A bulk donor with Weyl spin–orbit coupling, in a Zeeman field

In effective atomic units, H = ½p² + 1.5σ·p − σ_z − 1/r, with Pauli matrices σ. Enclose E, the lowest level with J_z = L_z + σ_z/2 = −1/2, in the 3D continuum.

Bounds are rounded outwards (lower ones down, upper ones up). Gaps and percentages come from the printed numbers.

Without the attraction, H₀ has the lowest band ½p² − √((1.5p_x)² + (1.5p_y)² + (1.5p_z − 1)²). At its minimum the spin lies along the field, and the energy is E₀ = −1.5²/2 − 1 = −2.125.

Absorbing the coupling into a matrix gauge field costs at most (2.25 + 2.25 + 2.25)/2, so the diamagnetic inequality gives E ≥ −0.5 − 3.375 − 1 = −4.875. Giving 0.195p² to the attraction puts its lowest level in this sector, n = 1, at −0.5/0.39. Then the band of H₀ − 0.195p² starts at −1.5²/1.22 − 1 = −347/122. Together, E ≥ −4.1264. From above, the trial function e^(−λr) with nℓ, m, spin = 1s, 0, ↓ has ⟨H⟩ = 0.5λ² − λ + 1, and λ = 1 gives E ≤ 0.5.

To prove E ≥ ε, show that H − ε has no negative eigenvalue. For a share t of the kinetic energy, write H − ε = [t(p² + λ²)/2 − 1/r] + W. The bracket is diagonal in the Sturmians, which are Coulomb functions with the common exponent λ and ⟨1/r⟩ = 1, here times i^ℓ. Its entries are tλn − 1, with n = radial nodes + ℓ + 1, so only the first few are negative. If W ≥ 0, then W ≥ WP(PWP)⁻¹PW for any projector P (Aronszajn), and with P on a few Sturmians that leaves a finite matrix. For one function φ, with w = ⟨s, Wφ⟩ on each Sturmian s, the determinant changes sign, so that one negative eigenvalue is lifted, if ⟨φ, Wφ⟩ + Σw²/(tλn − 1) < 0. Sturmians left out of a table have w = 0.

Take t = 0.29, λ = 2.2 and ε = −3.29. Then the band of H₀ − 0.145p² starts at −1.5²/1.42 − 1 = −367/142. That is at least ε + tλ²/2 = −2.5882, so W ≥ 0. For the single Sturmian φ with nℓ, m, spin = 1s, 0, ↓,
  Wφ = [1.562/r + 0.87 + 1.5σ·p − σ_z]φ.
The table has each operator's element between s and φ at λ = 1. By scaling, w is their sum with the weights 0.87/2.2 ≈ 0.39545, 1.5 and −1/2.2 ≈ −0.45455, plus 1.562 for s = φ.
s (nℓ, m, spin) | overlap | σ·p | σ_z | w | tλn − 1 | w²/(tλn − 1)
1s, 0, ↓ | 1 | 0 | −1 | 2.412 | −0.362 | −16.07
2s, 0, ↓ | −√2/2 | 0 | √2/2 | −0.6010 | 0.276 | 1.309
2p, 0, ↓ | 0 | −√2/2 | 0 | −1.061 | 0.276 | 4.079
2p, −1, ↑ | 0 | 1 | 0 | 1.500 | 0.276 | 8.152
The last column and ⟨φ, Wφ⟩ = 2.412 add up to −0.12 < 0. That lifts the bracket's only negative entry, so E ≥ −3.29.

Now P takes all Sturmians with n ≤ N. The upper bound is Rayleigh–Ritz's in the same shells, with its own λ, and both are checked in interval arithmetic.
N | functions | λ | t | lower | upper | gap/binding | seconds, given λ
1 | 1 | 2.1 | 0.31 | −3.32 | 0.5 | 11 | 0.009
2 | 4 | 2.1 | 0.21 | −2.93 | −1.96 | 2.8 | 0.009
3 | 9 | 2.1 | 0.16 | −2.70 | −2.29 | 1.2 | 0.01
5 | 25 | 2.1 | 0.117 | −2.534 | −2.447 | 0.25 | 0.01
7 | 49 | 2.1 | 0.104 | −2.4855 | −2.4710 | 0.041 | 0.02
10 | 100 | 2.1 | 0.1 | −2.47598 | −2.47524 | 0.0021 | 0.02
14 | 196 | 1.5 | 0.14 | −2.4754984 | −2.4754861 | 3.5e-5 | 0.07
20 | 400 | 2 | 0.1 | −2.475490803 | −2.475490776 | 7.7e-8 | 0.2
λ and t are only roughly tuned in each row, so a row can do worse than an earlier bound. The binding energy obeys 0.350490776 ≤ E₀ − E ≤ 0.350490803, and relative gaps use its lower end. The earlier lower bounds fall short of the best upper one by 685% (diamagnetic inequality), 471% (shared kinetic energy) and 232% (one-function projection).

Perturbation theory from −1/2 adds 1 at first order, and −3.375 (ℓ = 1) at second order. Its total, −2.875, is below the best lower bound by 114% of the binding energy.

Keeping only the lowest angular momenta, at N = 14 and the same λ, with t searched afresh:
max ℓ | its weight in ψ at N = 20 (uncertified) | lower | upper
0 | 0.1078 | −3.42 | 0.5
1 | 0.3781 | −2.88 | −2.08
2 | 0.3088 | −2.67 | −2.36
3 | 0.1402 | −2.556 | −2.443
4 | 0.0474 | −2.501 | −2.4663

The best Ritz function's moments (uncertified), with the first trial's in brackets, are ⟨1/r⟩ ≈ 0.802 (1.00), ⟨r⟩ ≈ 1.74 (1.50), ⟨σ·p⟩ ≈ −1.76 (0) and ⟨σ_z⟩ ≈ 0.751 (−1.00).

Other levels, bounded the same way:
sector | level | lower | upper | level − E ≥ | ≤
J_z = 1/2 | 1 | −2.97488 | −2.97487 | −0.49939 | −0.49937
J_z = 3/2 | 1 | −2.40733 | −2.40732 | 0.06816 | 0.06818
J_z = −3/2 | 1 | −2.27473 | −2.27469 | 0.20076 | 0.20081

The sector's lowest level of H + gσ_z is concave in g, and its slope is the mean ⟨σ_z⟩. So the chords between lower bounds at ±g and E ≤ −2.475490776 enclose that mean.
g | lower at g | lower at −g | mean ≥ | ≤
0.3 | −2.283049921 | −2.719541312 | 0.64 | 0.82
0.03 | −2.453204108 | −2.498264405 | 0.742 | 0.760
0.003 | −2.473239526 | −2.477746946 | 0.7504 | 0.7521